Temple's bound for H₈⁷⁺ as a piece of the triangular lattice

Nuclei 1–8, each of charge 1, are fixed in the xy plane at (0,0), (0,2), (0,4), (1,1), (1,3), (2,0), (2,2) and (2,4), with x in units of 0.5 and y in units of 0.5√3. An electron in ℝ³, at distances r₁, …, r₈ from them, has H = −½Δ − 1/r₁ − … − 1/r₈ in atomic units. We enclose its ground energy E from a trial function's mean ⟨H⟩ and variance σ².

Bounds are rounded outwards (lower ones down, upper ones up), and gaps come from the printed numbers. Each basis's ⟨H⟩ and Eckart's numerator are rounded up, and ρ and Eckart's denominator down.

The point group D₂h makes the sites within {1,3,6,8}, {2,7} and {4,5} equivalent. The distances, which the sums use unrounded, are
site | to 1 | to 2 | to 3 | to 4 | to 5 | to 6 | to 7 | to 8 | others' charge/distance, summed | ⟨H⟩ in its 1s orbital
1 | 0 | 1.73 | 3.46 | 1 | 2.65 | 1 | 2 | 3.61 | 4.02 | −3.89
2 | 1.73 | 0 | 1.73 | 1 | 1 | 2 | 1 | 2 | 5.15 | −4.69
4 | 1 | 1 | 2.65 | 0 | 1.73 | 1 | 1 | 2.65 | 5.33 | −4.69

The ground state has no node, so the group leaves it unchanged, and all trial functions below are invariant too. If ρ is at most the next level of that symmetry, then ⟨(H−E)(H−ρ)⟩ ≥ 0, so E ≥ ⟨H⟩ − σ²/(ρ − ⟨H⟩) once ⟨H⟩ < ρ. Birman–Schwinger with N Sturmian shells on each of the 8 sites and a bounded tail certifies these floors under the first three such levels:
N | lowest | second | third | time
2 | −6.94 | −6.15 | −5.14 | 40 ms
4 | −5.92 | −4.45 | −2.98 | 40 ms
6 | −5.83 | −4.15 | −2.83 | 70 ms
8 | −5.82 | −4.10 | −2.81 | 0.1 s
12 | −5.81 | −4.08 | −2.80 | 1.2 s
15 | −5.808 | −4.073 | −2.797 | 4.4 s
So take ρ = −4.08.

As a first trial function u, add up
e^(−1.5rᵢ²) + e^(−10rᵢ²) for i = 1,3,6,8;
−e^(−0.3rᵢ²) + 9e^(−1.5rᵢ²) + 5e^(−10rᵢ²) for i = 2,7;
3e^(−0.3rᵢ²) + 10e^(−1.5rᵢ²) + 4e^(−10rᵢ²) for i = 4,5.
With T = −½Δ and V = T − H, normalized u has ⟨T⟩ = 1.20, ⟨V⟩ = 6.96, ‖Tu‖² = 4.168, 2⟨Tu,Vu⟩ = 22.708 and ⟨V²⟩ = 52.571. So ⟨H⟩ is in [−5.76, −5.75] and σ² = ‖Hu‖² − ⟨H⟩² ≈ 4.168 − 22.708 + 52.571 − 33.098, from unrounded integrals, is at most 0.934, which gives E ≥ −5.76 − 0.934/1.67 ≥ −6.32.

Now give each site Gaussians with exponents 0.08×2.5ʲ, j = 0–31 for s, 1–10 for p, 1–6 for d and 2–4 for f, and keep their combinations of that symmetry; the interval integrals take 41 s. Temple uses the Ritz vector, and Lehmann's bound is Temple's maximized over the basis, which grows in j or in angular momentum, whichever gives the smaller σ². The split is the percentage of σ² within 0.06 of a site, from 0.06 to 0.6, and beyond 0.6 (uncertified).
basis | size | ⟨H⟩ | σ² ≤ | split | Temple | Lehmann | its gap/(−E)
s, j≤3 | 12 | −5.733 | 1.64 | 35/52/13 | −6.73 | −6.64 | 16%
s, j≤6 | 21 | −5.788 | 0.714 | 70/24/6 | −6.21 | −6.17 | 6.6%
s, j≤10 | 33 | −5.789 | 0.243 | 42/43/15 | −5.94 | −5.91 | 2.1%
sp, j≤10 | 73 | −5.8056 | 0.111 | 93/5/2 | −5.870 | −5.869 | 1.1%
sp, j≤15 | 88 | −5.80560 | 0.0178 | 65/25/10 | −5.8160 | −5.8151 | 0.16%
sp, j≤20 | 103 | −5.80560 | 0.00770 | 20/58/22 | −5.8101 | −5.8095 | 0.067%
spd, j≤20 | 145 | −5.805863 | 0.00123 | 91/6/3 | −5.80658 | −5.80656 | 0.012%
spd, j≤25 | 160 | −5.805863 | 0.000246 | 52/33/15 | −5.80601 | −5.80599 | 0.0022%
spd, j≤31 | 178 | −5.8058639 | 0.000139 | 16/58/26 | −5.805945 | −5.805926 | 0.0011%
spdf, j≤31 | 202 | −5.8058652 | 7.28×10⁻⁵ | 17/58/25 | −5.805908 | −5.805901 | 0.00062%
In the last row Temple's bound is 7.28×10⁻⁵/1.73 ≈ 4.2×10⁻⁵ under ⟨H⟩, and beats the Sturmian floor −5.808.

Raising the top exponent from 763 to 74506 divides σ² by 6.2 and lifts Temple's bound by 0.054, while the unrounded ⟨H⟩ moves by 5×10⁻⁶. A missing cusp costs variance in proportion to (charge × ψ)² at the site. The best ψ has |ψ| = 0.17 at {1,3,6,8}, |ψ| = 0.65 at {2,7} and |ψ| = 0.59 at {4,5}, which, counting every site, predicts shares of 7%, 51% and 42%; within 0.06 of the sites, the row sp, j≤10 has 7%, 51% and 42%.

Leaving out some of the 202 functions moves the two unrounded bounds as follows:
left out | ⟨H⟩ rises by | Lehmann falls by
j>10 | 5.2×10⁻⁶ | 0.060
exponents up to 0.2 | 2.8×10⁻⁶ | 1.2×10⁻⁵
p | 0.00027 | 0.0055
d | 0.00019 | 0.0025
f | 1.3×10⁻⁶ | 2.5×10⁻⁵
those on {1,3,6,8} | 0.0026 | 0.0022
those on {2,7} | 0.017 | 0.018
those on {4,5} | 0.015 | 0.16

The second level's floor from N = 2, −6.15, is under E itself and can't serve as ρ. With ρ = −4.45 from N = 4, Temple's last gap would be 5.4×10⁻⁵ in place of 4.2×10⁻⁵. Ignoring symmetry, ρ couldn't exceed the first excited level, about −4.917 (uncertified), which would widen the gap at least 1.9-fold. Lehmann's method with two levels under ρ = −2.8 gives E ≥ −5.805886. Its floor for the second level of this symmetry, with the second Ritz value, puts that level in [−4.069346, −4.069300], which is [1.736519, 1.736586] above E. By Eckart's inequality, at most (⟨H⟩ − E)/(ρ − E) ≤ 2.1×10⁻⁵/1.72 ≤ 1.3×10⁻⁵ of the last Ritz vector's squared norm lies outside the true state. Altogether −5.805886 ≤ E ≤ −5.8058652.